Closed walks for free fermions on a graph of eleven sites and 16 bonds

Each site has one fermion mode, and the number of particles is free. Enclose the lowest eigenvalue E₀ of
  (a) H = (−c₁†c₂ + c₁†c₃ + c₁†c₄ + c₂†c₄ − c₂†c₅ − c₃†c₄ − c₃†c₆ − c₄†c₇ + c₅†c₇ − c₅†c₈ + c₅†c₉ − c₆†c₁₀ − c₇†c₉ + c₈†c₉ − c₈†c₁₁ − c₁₀†c₁₁ + h.c.) + 2c₁†c₁ + c₂†c₂ + 2c₄†c₄ + 2c₅†c₅ + c₆†c₆ + c₇†c₇ + 2c₉†c₉ + c₁₁†c₁₁
  (b) H = (c₁†c₂ − 2c₁†c₃ + c₁†c₄ − c₂†c₄ − c₂†c₅ + c₃†c₄ − c₃†c₆ − c₄†c₇ − c₅†c₇ + c₅†c₈ + c₅†c₉ − c₆†c₁₀ + c₇†c₉ − 2c₈†c₉ − c₈†c₁₁ − c₁₀†c₁₁ + h.c.)

Bounds, including intermediate ones, are rounded outwards (lower ones down, upper ones up). Percentages come from the rounded numbers as printed.

(a) Let T be the one-particle matrix. Filling its negative levels gives E₀ = (tr T − S)/2, with S = tr |T|. S is bounded through the traces of powers of T, which are sums over closed walks. Here tr T = 12. Applied to each site's unit vector, T, T² and T³ give
  site 1 (and 9, in another order): (2, −1, 1, 1, 0, 0, 0, 0, 0, 0, 0), (7, −2, 1, 2, 1, −1, −1, 0, 0, 0, 0), (19, −8, 6, 9, 3, −2, −2, −1, 2, 1, 0)
  site 2 (and 7): (−1, 1, 0, 1, −1, 0, 0, 0, 0, 0, 0), (−2, 4, −2, 2, −3, 0, −2, 1, −1, 0, 0), (−8, 11, −4, 10, −14, 2, −6, 2, −2, 0, −1)
  site 3 (and 8): (1, 0, 0, −1, 0, −1, 0, 0, 0, 0, 0), (1, −2, 3, −1, 0, −1, 1, 0, 0, 1, 0), (6, −4, 3, −7, 3, −5, 2, 0, −1, 1, −1)
  site 4 (and 5): (1, 1, −1, 2, 0, 0, −1, 0, 0, 0, 0), (2, 2, −1, 8, −2, 1, −3, 0, 1, 0, 0), (9, 10, −7, 24, −8, 2, −14, 3, 3, −1, 0)
  site 6 (and 11): (0, 0, −1, 0, 0, 1, 0, 0, 0, −1, 0), (−1, 0, −1, 1, 0, 3, 0, 0, 0, −1, 1), (−2, 2, −5, 2, 0, 5, −1, −1, 0, −4, 2)
  site 10: (0, 0, 0, 0, 0, −1, 0, 0, 0, 0, −1), (0, 0, 1, 0, 0, −1, 0, 1, 0, 2, −1), (1, 0, 1, −1, −1, −4, 0, 1, 1, 2, −4)
Their squared norms add up to tr T² = 2·7 + 2·4 + 2·3 + 2·8 + 2·3 + 2 = 52, tr T⁴ = 2·61 + 2·43 + 2·18 + 2·88 + 2·14 + 8 = 456 and tr T⁶ = 2·565 + 2·546 + 2·151 + 2·1089 + 2·84 + 42 = 4912. By Hölder's inequality, √((tr T²)³/tr T⁴) ≤ S ≤ √(n tr T²) for n sites. That is √(52³/456) ≤ S ≤ √(11·52), or 17.5599 ≤ S ≤ 23.9166.

By the rows' sums of absolute values, every level has a size x between 0 and 6. Sum over the levels a polynomial that is nonnegative there, and whose only odd power is x:
  (x − 2)²(6 − x)(x + 10) = −x⁴ + 72x² − 256x + 240, so S ≤ (−456 + 72·52 + 240·11)/256 = 741/32 ≤ 23.1563
  (x² − 5x + 5)²(x² + 10x + 30) = x⁶ − 35x⁴ + 575x² − 1250x + 750, so S ≤ (4912 − 35·456 + 575·52 + 750·11)/1250 = 21.6816
  x(x − 3)²(6 − x)(2x² + 24x + 81) = −2x⁶ + 117x⁴ − 2349x² + 4374x, so S ≥ (2·4912 − 117·456 + 2349·52)/4374 ≥ 17.9743
Finally, E₀ = (12 − S)/2.

Hence −4.8408 ≤ E₀ ≤ −2.9871, a gap of 21% of the upper bound's depth below the spectrum's mean (at 6). Numerically (uncertified) E₀ ≈ −4.3639, so the upper bound has 74% of the slack.

(b) Here tr T = 0. Applied to each site's unit vector, T, T² and T³ give
  site 1 (and 9): (0, 1, −2, 1, 0, 0, 0, 0, 0, 0, 0), (6, −1, 1, −3, −1, 2, −1, 0, 0, 0, 0), (−6, 10, −17, 9, 2, −1, 4, −1, −2, −2, 0)
  site 2 (and 7): (1, 0, 0, −1, −1, 0, 0, 0, 0, 0, 0), (−1, 3, −3, 1, 0, 0, 2, −1, −1, 0, 0), (10, −2, 3, −9, −7, 3, −2, 2, 4, 0, 1)
  site 3 (and 8): (−2, 0, 0, 1, 0, −1, 0, 0, 0, 0, 0), (1, −3, 6, −2, 0, 0, −1, 0, 0, 1, 0), (−17, 3, −4, 11, 4, −7, 2, 0, −1, 0, −1)
  site 4 (and 5): (1, −1, 1, 0, 0, 0, −1, 0, 0, 0, 0), (−3, 1, −2, 4, 2, −1, 0, 0, −1, 0, 0), (9, −9, 11, −6, −2, 2, −7, 4, 2, 1, 0)
  site 6 (and 11): (0, 0, −1, 0, 0, 0, 0, 0, 0, −1, 0), (2, 0, 0, −1, 0, 2, 0, 0, 0, 0, 1), (−1, 3, −7, 2, 0, 0, 1, −1, 0, −3, 0)
  site 10: (0, 0, 0, 0, 0, −1, 0, 0, 0, 0, −1), (0, 0, 1, 0, 0, 0, 0, 1, 0, 2, 0), (−2, 0, 0, 1, 1, −3, 0, 0, −2, 0, −3)
So tr T² = 2·6 + 2·3 + 2·6 + 2·4 + 2·2 + 2 = 44, tr T⁴ = 2·53 + 2·26 + 2·52 + 2·36 + 2·10 + 6 = 360 and tr T⁶ = 2·536 + 2·277 + 2·506 + 2·397 + 2·74 + 28 = 3608. By Hölder's inequality, √(44³/360) ≤ S ≤ √(11·44), or 15.3825 ≤ S ≤ 22.

Now x ≤ 4:
  (2x − 3)²(4 − x)(x + 7) = −4x⁴ + 139x² − 363x + 252, so S ≤ (−4·360 + 139·44 + 252·11)/363 = 7448/363 ≤ 20.5180
  (2x² − 9x + 8)²(4x² + 36x + 97) = 16x⁶ − 456x⁴ + 6033x² − 11664x + 6208, so S ≤ (16·3608 − 456·360 + 6033·44 + 6208·11)/11664 ≤ 19.4880
  x(2x − 5)²(4 − x)(36x² + 324x + 845) = −144x⁶ + 4504x⁴ − 56325x² + 84500x, so S ≥ (144·3608 − 4504·360 + 56325·44)/84500 ≥ 16.2888
Finally, E₀ = −S/2.

Hence −9.7440 ≤ E₀ ≤ −8.1444, a gap of 20% of the upper bound's depth below the spectrum's mean (at 0). Numerically E₀ ≈ −9.1530, so the upper bound has 63% of the slack.